Weighted cluster bounds for the periodic Anderson model on the honeycomb lattice at n = 2

Spin-½ electrons move on an infinite two-dimensional lattice with sites A and B in each cell. Each site i also has a second orbital, labelled i′. Each cell's bonds, with the far end's cell offset in brackets, are A–B, B–A(1,0), B–A(0,1). Each site has three bonds.

  H = −Σ_bonds t T_ij + Σ_sites [U₂ d_i′ + ε′ n_i′ − v T_ii′],

with T_ij = Σ_σ (c†_iσ c_jσ + h.c.), n_i = n_i↑ + n_i↓ and d_i = n_i↑ n_i↓. Here t = 1, U₂ = 2, ε′ = −0.5 and v = 1. There are n = 2 electrons per site, or 4 per cell, and e is the ground-state energy per site. How well do clusters of 2 to 4 sites, and stars, bound e from below?

Bounds are rounded outwards (lower ones down, upper ones up), and levels are rounded down unless marked “about”. Unless stated otherwise, gaps and percentages come from the printed numbers.

Single bonds. Sharing each site's terms equally among its bonds writes H as a sum of two-site operators h.
  3 per cell: h = −T_12 − (1/3)(T_11′ + T_22′) + (2/3)(d_1′ + d_2′) − (1/6)(n_1′ + n_2′). With N = 0 to 8 electrons the lowest levels are 0, −7/12 − (1/12)√41 ≥ −1.1170, −2.2310, −2.4648, −2.5564, −2.1921, −1.6580, −0.5 and 2/3.
A bond holds N = 4 on average, and that level lies on the levels' lower convex hull, so e ≥ 3/2 × [−2.5564] = −3.8346.

Stars. Give each site its own terms, with μ = 0.2, and half of each of its bonds. Its neighbours then enter through a single orbital 2, with hopping ½√(Σt²).
  Σt² = 3 × 1², so h = −√0.75 T_12 − T_11′ + 2 d_1′ − 0.7 n_1′ − 0.2 n_1, with lowest levels 0, −1.6744, −3.1324, −3.2457, −3.0263, −1.6905 and 0.2 for N = 0 to 6.
So e ≥ [2 × (−3.2457) + 0.2 × 4]/2 = −2.8457.

Upper bounds come from trial states. Uncorrelated sites, filled at random so as to minimize just the on-site terms, have energy about −2.0985. A Hartree–Fock state (local spins up to 0.27 per orbital, hardly any net spin) gives e ≤ −2.6557. Separate strips holding 13/15 of the bonds, in matrix-product states of bond dimension 120, give e ≤ −2.6311. A gap is the distance from a lower bound to −2.6557, relative to the energy −2.0985 + 2.6557 = 0.5572 gained over the uncorrelated sites.

Anderson's clusters. Averaging a ground state over the lattice's symmetries keeps its energy and gives equivalent terms equal means. All sites are equivalent. So if a cluster operator h has the same total coefficient, for each type of term, as one cell of H − μ Σ (n_i + n_i′), then 2e − 4μ = ⟨h⟩, which is at least the lowest level λ of h over all sectors of particle number and Sᶻ. Each bound has its own best μ, and a cluster's means refer to a mixture of the lowest states of h with the right density. The table gives the lower bound on e when each total is shared equally, and when the shares are optimized. Sites are named by position, so B10 is site B of cell (1,0).
row | sites | shape | bonds | largest sector | equal weights | optimized | gap | seconds
(a) | A00 B00 A01 | path | 2 | 400 | −3.3355 | −3.1524 | 89% | 0.4
(b) | A00 B00 A01 A10 | star | 3 | 4900 | −3.1441 | −2.8452 | 34% | 10

Number the sites as listed, from 1. Row (a) has bonds 12 23. In its certificate, at μ = 0.18, h is the sum over rows of the coefficient times the average of the operators.
operators | equal share | mean at equal shares (uncertified) | optimized coefficient, rounded
T_ii′, total −2:
  T_11′, T_33′ | 2/3 | 1.35 | −0.1
  T_22′ | 1/3 | 0.80 | −1.9
d_i′, total 4:
  d_1′, d_3′ | 2/3 | 0.10 | 0.28
  d_2′ | 1/3 | 0.06 | 3.72
n_i′, total −1.36:
  n_1′, n_3′ | 2/3 | 0.91 | −0.13
  n_2′ | 1/3 | 0.96 | −1.23
n_i, total −0.36:
  n_1, n_3 | 2/3 | 1.09 | −0.04
  n_2 | 1/3 | 1.02 | −0.32
The terms that leave no choice add −3(T_12 + T_23)/2.
With 0, 1, 2, … electrons the lowest levels are about 0.00, −3.36, −6.46, −6.81, −6.90, −6.988, −7.025, −7.004, −6.92, −6.83, −6.14, −3.19, 0.56. The proved minimum gives e ≥ [−7.0248 + 0.18 × 4]/2 = −3.1524. Equal weights let ⟨T_11′⟩ exceed ⟨T_22′⟩ by 0.55, and the optimum brings both to about 1.06.

Reweighting (a) gains 0.1831, or 27% of its gap at equal weights. By the unrounded bounds of separate runs, reweighting only T_ii′ gives 74% of that gain, only n_i′ with n_i gives 2% and only d_i′ gives 1%. Reweighting all but T_ii′ gives 10%, all but n_i′ with n_i gives 82% and all but d_i′ gives 77%.

The gap 0.4967 of (a) splits among the terms of H by the difference of their uncertified means:
term | coefficient per site | mean in the bound | in the best trial state | part of the gap
T_ii′ | −1 | 1.0588 | 1.3336 | −0.2748
T_ij | −1.5 | 1.1821 | 0.7581 | 0.6360
d_i′ | 2 | 0.0730 | 0.1362 | 0.1264
n_i′ | −0.5 | 0.9330 | 0.9150 | 0.0090
These approximate parts add up to 0.4966.

Result: −2.8452 ≤ e ≤ −2.6557, a gap of 34%. The lower bound comes from row (b), by a separate certificate that is not shown.